A donor with mass ratio 2 in a magnetic field of 0.8, odd in z: bounding the mean square of z from both sides by a moment bootstrap

An electron moves at distance r from a charge 1 fixed at the origin, and at distance ρ from the z axis. Its mass is 2 along z and 1 across, so throughout, the z terms of ∇² and of products of gradients are divided by 2. A magnetic field of strength 0.8 is parallel to z. In the symmetric gauge, and with spin left out, it adds 0.8²/8 times the squared distance from the axis. E is the lowest level with angular momentum 0 about the z axis that is odd in z. In the crystal's effective atomic units
  H = −∇²/2 + V, with V = 2ρ²/25 − 1/r.
Take it as known from a trial state that E ≤ 0.046715. The trial state's other means are not bounds, however. The task is to bound the mean square of z in the exact state, without a basis set.

The configurations are 0 ≤ ρ ≤ r. The lowest state is unique and has no nodes beyond those that its symmetry forces, so it is χ times a function of r and ρ, where χ = z. As ∇²χ = 0, ∇²(χf) = χΔf, where Δf = ∇²f + 2∇χ·∇f/χ. Then
  |∇r|² = 1/2 + ρ²/(2r²), |∇ρ|² = 1, ∇r·∇ρ = ρ/r, Δr = 3/r − ρ²/(2r³), Δρ = 1/ρ.
The quantity to bound is the mean of O = r² − ρ². In the trial state, which comes from a large variational calculation, this mean is about 3.9 (computed).

Let ψ be the lowest state, ⟨X⟩ the mean of X with weight |ψ|², and g = ∇ ln(ψ/χ). For any function f, ⟨f(H − E)⟩ = 0, which after integrating by parts reads
  ⟨f|g|²/2 + f(V − E) − Δf/4⟩ = 0.
For any vector field Y, integrating by parts gives
  ⟨Y·g + div Y/2⟩ = 0,
where div includes the weight |χ|², so that div(h∇v) = ∇h·∇v + hΔv. Here Y and ∇f must stay bounded near the charges, have no jumps, and grow at most like a power, so that no boundary term is left. The bootstrap keeps a few of these identities, forgets that they come from a wave function, and allows any probability distribution of the configuration and of g that satisfies them. The bound is the most extreme mean of any allowed distribution. An identity that this distribution already satisfies can't improve it alone. One that it violates may not either, if other distributions tie with it. To prove a bound, add the identities with multipliers, so that f and Y become sums, and κ multiplies the virial theorem, ⟨|g|²/2 − V′/2⟩ = 0, where V′ is the derivative of V with respect to a dilation, which multiplies each term by its degree in length. Completing the square in g gives
  ⟨f(V − E) − κV′/2 − Δf/4 + div Y/2 − |Y|²/(2(f + κ))⟩ ≤ 0, provided that f ≥ 0 and f + κ ≥ 0.
As f ≥ 0, this stays true with E raised to 0.046715. Call the function in these brackets U. Then if O + U ≥ C everywhere, ⟨O⟩ ≥ C, and if O − U ≤ C everywhere, ⟨O⟩ ≤ C. “Proved” means that this was verified rigorously for all configurations by Bernstein subdivision. Proved bounds are rounded outwards. Limits are for ε → 0⁺, and a vanishing probability can still add to a mean that is large there. The distributions are rounded, so they meet even the kept identities only to within about 3% of their terms.

Each round scans a list of 17 simple identities for single additions, taking each f with its matching Y. It also looks for groups, by adding all the identities up to some degree and, if they gain, dropping the least useful in turn. It sets aside additions that gain too little, are numerically doubtful, or would bring more than 6 new identities or 14 in all. Of the rest it keeps the one with the largest estimate of ln(old gap/new gap)/(n + 1), even if another has a better bound. Here n is the number of identities added, and the gap is to the trial state's mean of O. Any other additions shown are picked afterwards, and only if their bounds are worse and don't nearly tie. The tests on the distributions also come afterwards, and play no part in the choice.

First the lower bound. Start with (1) and (2):
  (1) f = 1: ⟨|g|²⟩/2 + 2⟨ρ²⟩/25 − ⟨1/r⟩ − E = 0.
  (2) Y = ∇r: ⟨∇r·g⟩ + 3⟨1/r⟩/2 − ⟨ρ²/r³⟩/4 = 0.
These alone give nothing beyond the range of O itself (computed).

Round 1. Some of the candidate identities:
  (3) The virial theorem, from ⟨[H, G]⟩ = 0 for the generator G of dilations: ⟨|g|²⟩/2 − ⟨1/r⟩/2 − 2⟨ρ²⟩/25 = 0.
  (4) f = r: ⟨r|g|²⟩/2 − 3⟨1/r⟩/4 + ⟨ρ²/r³⟩/8 − 1 + 2⟨rρ²⟩/25 − E⟨r⟩ = 0.
  (5) Y = r∇r: ⟨r∇r·g⟩ + 7/4 = 0.
  (6) Y = ρ∇ρ: ⟨ρ∇ρ·g⟩ + 1 = 0.
Adding identities to those kept so far would give (computed):
  (3): no gain (meaning under about 1% of what is left to gain)
  (4) and (5): no gain
  (6): no gain
  (3), (4), (5) and (6): ⟨O⟩ ≥ 1.9
Keep (3), (4), (5) and (6). Leaving one of them out would give, for example (computed):
  (3), (4) and (6) alone: no gain
  (4), (5) and (6) alone: ⟨O⟩ ≥ 1.4
With f = 5 + 0.3r, Y = (5.4 + 5r)∇r − 4ρ∇ρ and κ = 3, ⟨O⟩ ≥ 1.82 is proved.

Round 2. Some of the candidate identities:
  (7) f = r²: ⟨r²|g|²⟩/2 − 7/4 − ⟨r⟩ + 2⟨r²ρ²⟩/25 − E⟨r²⟩ = 0.
  (8) Y = r²∇r: ⟨r²∇r·g⟩ + 2⟨r⟩ + ⟨ρ²/r⟩/4 = 0.
  (9) Y = ρ²∇r: ⟨ρ²∇r·g⟩ + 5⟨ρ²/r⟩/2 − ⟨ρ⁴/r³⟩/4 = 0.
  (10) Y = rρ∇ρ: ⟨rρ∇ρ·g⟩ + ⟨r⟩ + ⟨ρ²/r⟩/2 = 0.
Adding identities to those kept so far would give (computed):
  (7) and (8): ⟨O⟩ ≥ 2.21
  (9): ⟨O⟩ ≥ 2.10
  (10): ⟨O⟩ ≥ 2.43
Keep (10). With f = 6.6 + 8r, Y = (14 + 14r)∇r + (3rρ − 11.2ρ)∇ρ and κ = 10, ⟨O⟩ ≥ 2.38 is proved.
The allowed distribution with the smallest ⟨O⟩ is about this one (computed), which no wave function has:
  probability 0.54 at r = 2.12, ρ = 0.12 (at 3° to the axis), with g = −1.3∇r + 0.017∇ρ
  probability 0.3 at r = 2.67, ρ = 2.67 (perpendicular to the axis), with g = −1.35∇r + 0.22∇ρ
  probability 0.16 at r = 0.66, ρ = 0.66 (perpendicular to the axis), with g = −1.06∇r + 0.28∇ρ

Round 3. Some of the candidate identities, tested on this distribution with E = 0.046715:
  (11) f = ρ²: ⟨ρ²|g|²⟩/2 − 1 − ⟨ρ²/r⟩ + 2⟨ρ⁴⟩/25 − E⟨ρ²⟩ = 0.
    Here the left side is 1.39 − 1.00 − 0.91 + 1.22 − 0.10 ≈ 0.60.
  (9) as above.
    Here the left side is −2.48 + 2.28 − 0.23 ≈ −0.43.
  (7) as above.
    Here the left side is 2.41 − 1.75 − 2.05 + 1.22 − 0.22 ≈ −0.39.
  (12) Y = rρ²∇r: ⟨rρ²∇r·g⟩ + 11⟨ρ²⟩/4 = 0.
    Here the left side is −6.50 + 6.09 ≈ −0.41.
  (8) as above.
    Here the left side is −4.05 + 4.10 + 0.23 ≈ 0.28.
Adding identities to those kept so far would give (computed):
  (9) and (11): ⟨O⟩ ≥ 2.53
  (7), (9), (11) and (12): ⟨O⟩ ≥ 2.92
  (7) and (8): ⟨O⟩ ≥ 2.59
  (9): ⟨O⟩ ≥ 2.49
Keep (7), (9), (11) and (12). Leaving one of them out would give, for example (computed):
  (7), (9) and (11) alone: ⟨O⟩ ≥ 2.53
  (7), (11) and (12) alone: ⟨O⟩ ≥ 2.81
With f = 7.2r + 0.5r² + 4.1ρ², Y = (11.9 + 15r + 1.6ρ² + 1.5rρ²)∇r + (3rρ − 8.56ρ)∇ρ and κ = 20, ⟨O⟩ ≥ 2.89 is proved.
One more round was tried, but did not end in a better proved bound.

Now the upper bound. Start with (1) and (2).
No bound is found with these alone, so the search first adds (7), (8) and (13):
  (13) Y = r²ρ∇ρ: ⟨r²ρ∇ρ·g⟩ + ⟨r²⟩ + ⟨ρ²⟩ = 0.
With f = 0.4 + 4.791r² and Y = (3.5 + 2.79r²)∇r + 1.63r²ρ∇ρ, ⟨O⟩ ≤ 5.57 is proved.
The allowed distribution with the largest ⟨O⟩ is about this one (computed), which no wave function has:
  probability 0.585 at r = 2.4, ρ = 0 (along the axis), with g = −0.699∇r
  probability 0.37 at r = 0.97, ρ = 0.97 (perpendicular to the axis), with g = −1.25∇r − 0.3∇ρ
  probability 0.045 at r = 4.3, ρ = 4.3 (perpendicular to the axis), with g = −0.619∇r − 1.46∇ρ
  probability 2.1ε² at r = 1/ε, ρ = 0 (far away, along the axis), with g = −0.582∇r

Round 1. Some of the candidate identities, tested on this distribution with E = 0.046715:
  (5) as above.
    Here the left side is −1.45 + 1.75 ≈ 0.30.
  (11) as above.
    Here the left side is 2.22 − 1.00 − 0.55 + 1.26 − 0.06 ≈ 1.87.
  (9) as above.
    Here the left side is −2.27 + 1.38 − 0.14 ≈ −1.03.
  (6) as above.
    Here the left side is −0.96 + 1.00 ≈ 0.04.
  (4) as above.
    Here the left side is 1.02 − 0.48 + 0.05 − 1.00 + 0.31 − 0.09 ≈ −0.19.
  (3) as above.
    Here the left side is 0.613 − 0.318 − 0.094 ≈ 0.201.
Adding identities to those kept so far would give (computed):
  (5): ⟨O⟩ ≤ 5.07
  (9) and (11): ⟨O⟩ ≤ 5.48
  (3), (4), (5) and (6): ⟨O⟩ ≤ 4.51
Keep (3), (4), (5) and (6). Leaving one of them out would give, for example (computed):
  (3), (4) and (6) alone: ⟨O⟩ ≤ 5.21
  (4), (5) and (6) alone: ⟨O⟩ ≤ 4.97
With f = 0.01 + 7r + 6.48r², Y = (9.9 + 10r + 5r²)∇r + (2.3r²ρ − 3.7ρ)∇ρ and κ = 12, ⟨O⟩ ≤ 4.54 is proved.

Round 2. Some of the candidate identities:
  (14) f = rρ²: ⟨rρ²|g|²⟩/2 − ⟨r⟩ − 7⟨ρ²/r⟩/4 + ⟨ρ⁴/r³⟩/8 − ⟨ρ²⟩ + 2⟨rρ⁴⟩/25 − E⟨rρ²⟩ = 0.
  (15) Y = ρ³∇ρ: ⟨ρ³∇ρ·g⟩ + 2⟨ρ²⟩ = 0.
Adding identities to those kept so far would give (computed):
  (9): ⟨O⟩ ≤ 4.51
  (12) and (14): ⟨O⟩ ≤ 4.50
  (10), (11), (12) and (15): ⟨O⟩ ≤ 4.04
  (10): no gain
Keep (10), (11), (12) and (15). Leaving one of them out would give, for example (computed):
  (10), (11) and (12) alone: ⟨O⟩ ≤ 4.24
  (10), (11) and (15) alone: ⟨O⟩ ≤ 4.22
With f = 0.96 − 3.8r + 9.127r² − 5.35ρ², Y = (0.95 − 3r + 9r² − 1.2rρ²)∇r + (6.3ρ − 9.4rρ + 3.65r²ρ − 1.1ρ³)∇ρ and κ = 4, ⟨O⟩ ≤ 4.041 is proved.
One more round was tried, but did not end in a better proved bound.

Together, 2.89 ≤ ⟨O⟩ ≤ 4.041.